Is the CCSD density matrix that of any state? Oxaziridine (CH₃NO) with N–O at 2 Å, (6e, 6o)

The model geometry is C1, with these bond lengths in Å: C–N 1.41; C–O 1.38; N–O 1.42; C–H1 1.09; C–H2 1.09; N–H3 1.02. Angles: H1–C–N 120°, H2–C–N 116°, H3–N–C 113°. Dihedrals: O–C–N–H3 98°, H1–C–N–O −106°, H2–C–N–O 107°. From there N–O is set to 2 Å, with the other exactly given coordinates fixed. H is the Coulomb Hamiltonian of 6 electrons in the 6 natural orbitals of a singlet CASSCF/cc-pVDZ solution, with 9 inner orbitals kept full. This finite model is defined by its integrals in double precision, and its lower bounds say nothing about the continuum.

Orbitals (main atomic weights):
1: σ(C–N, C–H1); C 2p 30%, H1 1s 27%, C 2s 20%
2: σ(C–N, C–H1); C 2p 44%, N 2p 35%
3: σ(N–O); O 2p 51%, N 2p 45%
4: σ*(N–O); N 2p 53%, O 2p 46%
5: σ*(C–N, C–H1); C 2s 25%, C 2p 24%, N 2p 20%
6: σ*(C–N, C–H1); C 2p 44%, H1 1s 32%

The determinant Φ with occupations |222000⟩ lies at −168.7239 hartree. E is H's lowest singlet eigenvalue, in millihartree (mEh) from there, and −E will be called the correlation energy. Which positivity conditions do the CCSD moments break, and does that take the CCSD energy below E?

Energy bounds are rounded outwards (lower ones down, upper ones up), and the Hartree–Fock, MP2, CCSD and CCSD(T) energies towards E. The bounds' gaps, and the percentages that follow, come from the printed numbers.

⟨H⟩ is linear in the one- and two-electron density matrices (the moments), so its minimum under conditions that every state obeys is a lower bound, here certified in interval arithmetic. The minimizing moments are called the optimum. With annihilators a, occupations n = a†a and their total N, ⟨B†B⟩ ≥ 0 for any linear combination B of monomials aa (D), a†a† (Q) or a†a (G). For aaa (T1) or a†aa (T2), the three-electron terms cancel in ⟨B†B + BB†⟩ ≥ 0. The moments are spin-invariant, and obey the sum rules ⟨X(N − 6)⟩ = ⟨XS_z⟩ = 0 for X = 1 or a†a.

Full CI (175 singlet functions) gives a state Ψ with the leading weights |222000⟩ 0.808, |220200⟩ 0.171, |112011⟩ 0.0052, |022020⟩ 0.0030, |202002⟩ 0.0024, |202020⟩ 0.0017. Ψ proves E ≤ −148.774 and is numerically exact, so a lower bound's gap to that is its own slack. MP2, CCSD (iterated from the CISD amplitudes) and CCSD(T) are floating-point values for the same H, on the restricted Hartree–Fock solution that Φ relaxes to. Its HOMO–LUMO gap is 0.46 hartree. In mEh from Φ, it lies at −2.891, MP2 at −93.837, CCSD at −147.547 and CCSD(T) at −148.552.

The CCSD moments are symmetrized matrix elements between its left (Λ) and right states. They obey the sum rules and give its energy, but since the two states differ, squares need not be positive. Like the optima, they are uncertified. In this selection, n with no arrow counts both spins, and S is an orbital's spin.
rounded mean of | Ψ | CCSD | DQG+T1+T2 | DQG
n₁ | 1.982 | 1.982 | 1.982 | 1.978
n₂ | 1.979 | 1.980 | 1.979 | 1.978
n₃ | 1.647 | 1.651 | 1.647 | 1.650
n₄ | 0.353 | 0.349 | 0.353 | 0.351
n₅ | 0.022 | 0.021 | 0.022 | 0.023
n₆ | 0.017 | 0.017 | 0.017 | 0.020
a†₄↑a†₄↓a₃↓a₃↑ | −0.379 | −0.378 | −0.379 | −0.378
a†₅↑a†₅↓a₁↓a₁↑ | −0.061 | −0.060 | −0.061 | −0.076
a†₆↑a†₆↓a₂↓a₂↑ | −0.055 | −0.054 | −0.055 | −0.064
S₅·S₆ | −0.005 | −0.005 | −0.005 | −0.004
S₁·S₂ | −0.005 | −0.005 | −0.005 | −0.004

An eigenvalue is the least value of a condition's mean square over B with coefficients of norm 1. For the CCSD moments:
condition | eigenvalue | its operator B
D | −0.00014 | 0.58 a₄↓a₄↑ − 0.43 a₅↓a₅↑ + 0.36 a₆↓a₅↑ − 0.36 a₆↑a₅↓ − 0.29 a₆↓a₆↑ + …
Q | −0.00016 | 0.52 a†₂↑a†₃↓ − 0.52 a†₂↓a†₃↑ + 0.38 a†₃↑a†₃↓ + 0.30 a†₂↑a†₂↓ + 0.23 a†₁↑a†₁↓ + …
G | −0.00044 | 0.45 a†₂↑a₅↑ + 0.45 a†₂↓a₅↓ − 0.33 a†₃↑a₄↑ − 0.33 a†₃↓a₄↓ − 0.28 a†₂↑a₆↑ + …
T1 | −0.00002 | 0.61 a₄↑a₃↓a₃↑ − 0.54 a₄↓a₃↑a₂↑ + 0.34 a₄↑a₃↑a₂↓ − 0.22 a₄↓a₃↑a₁↑ + 0.20 a₄↑a₃↓a₁↑ + …
T2 | −0.0012 | 0.50 a†₃↓a₄↓a₄↑ − 0.50 n₄↓a₃↑ − 0.49 n₄↑a₃↑ + 0.34 n₃↓a₃↑ − 0.15 n₅↑a₃↑ + …

CCSD violates D, for example on orbitals 3 [σ(N–O)] and 4 [σ*(N–O)]. Take B₁ = a₃↓a₃↑, B₂ = a₄↓a₄↑ and B₃ = a₄↓a₃↑.
rounded mean of | Ψ | CCSD
B₁†B₁ = n₃↑n₃↓ | 0.821981 | 0.824175
B₂†B₂ = n₄↑n₄↓ | 0.174993 | 0.173032
B₃†B₃ = n₃↑n₄↓ | 0.001260 | 0.001109
B₁†B₂ = a†₃↑a†₃↓a₄↓a₄↑ | −0.378825 | −0.377640
B₁†B₃ = n₃↑a†₃↓a₄↓ | −0.000861 | −0.003539
B₂†B₃ = n₄↓a†₄↑a₃↑ | 0.000913 | 0.001475
For B = 6B₁ + 13B₂ + 2B₃, the last column gives ⟨B†B⟩ = 36×0.824175 + 169×0.173032 + 4×0.001109 − 156×0.377640 − 24×0.003539 + 52×0.001475 = −0.002932, against 0.100285 in Ψ.

CCSD violates Q, for example on orbitals 3 [σ(N–O)] and 4 [σ*(N–O)]. Take B₁ = a†₄↑a†₄↓, B₂ = a†₃↑a†₃↓ and B₃ = a†₃↑a†₄↓.
rounded mean of | Ψ | CCSD
B₁†B₁ = (1−n₄↑)(1−n₄↓) = 1 − n₄↑ − n₄↓ + n₄↑n₄↓ | 0.822082 | 0.824310
B₂†B₂ = (1−n₃↑)(1−n₃↓) = 1 − n₃↑ − n₃↓ + n₃↑n₃↓ | 0.174952 | 0.173013
B₃†B₃ = (1−n₃↑)(1−n₄↓) = 1 − n₃↑ − n₄↓ + n₃↑n₄↓ | 0.001291 | 0.001167
B₁†B₂ = a₄↓a₄↑a†₃↑a†₃↓ = a†₃↑a†₃↓a₄↓a₄↑ | −0.378825 | −0.377640
B₁†B₃ = −(1 − n₄↓)a†₃↑a₄↑ | 0.000913 | 0.003531
B₂†B₃ = −(1 − n₃↑)a†₄↓a₃↓ | −0.000861 | −0.001484
For B = 11B₁ + 24B₂ − 3B₃, the last column gives ⟨B†B⟩ = 121×0.824310 + 576×0.173013 + 9×0.001167 − 528×0.377640 − 66×0.003531 + 144×0.001484 = −0.005769, against 0.300019 in Ψ.

The lower bounds L are:
conditions | L | gap over −E | seconds
DQ | −300.000 | 102% | 0.1
DQG | −152.978 | 2.8% | 0.2
DQG+T1 | −149.710 | 0.63% | 0.4
DQG+T1+T2 | −148.869 | 0.064% | 2.0
Each comes with an identity ⟨H⟩ − L = a sum of squares, which holds for any moments that obey the sum rules. Split by condition, the certificates found give, in mEh:
certificate | moments | D | Q | G | T1 | T2 | rounding | ⟨H⟩ − L
DQ | Ψ | 79.549 | 71.676 | – | – | – | 0.001 | 151.226
DQ | CCSD | 80.663 | 71.790 | – | – | – | 0.000 | 152.453
DQG | Ψ | 0.445 | 0.372 | 3.386 | – | – | 0.001 | 4.204
DQG | CCSD | 0.422 | 0.328 | 4.681 | – | – | 0.000 | 5.431
DQG+T1 | Ψ | 0.065 | 0.074 | 0.439 | 0.356 | – | 0.002 | 0.936
DQG+T1 | CCSD | 0.054 | 0.048 | 1.603 | 0.459 | – | −0.001 | 2.163
DQG+T1+T2 | Ψ | 0.000 | 0.001 | 0.048 | 0.002 | 0.042 | 0.002 | 0.095
DQG+T1+T2 | CCSD | 0.002 | 0.010 | 0.362 | 0.019 | 0.930 | −0.001 | 1.322

CCSD is at least 1.227 mEh above E (about 0.82% of −E), although no state has its moments. CCSD(T) is at least 0.222 mEh above E (about 0.15% of −E). MP2 is at least 54.937 mEh above E (about 37% of −E).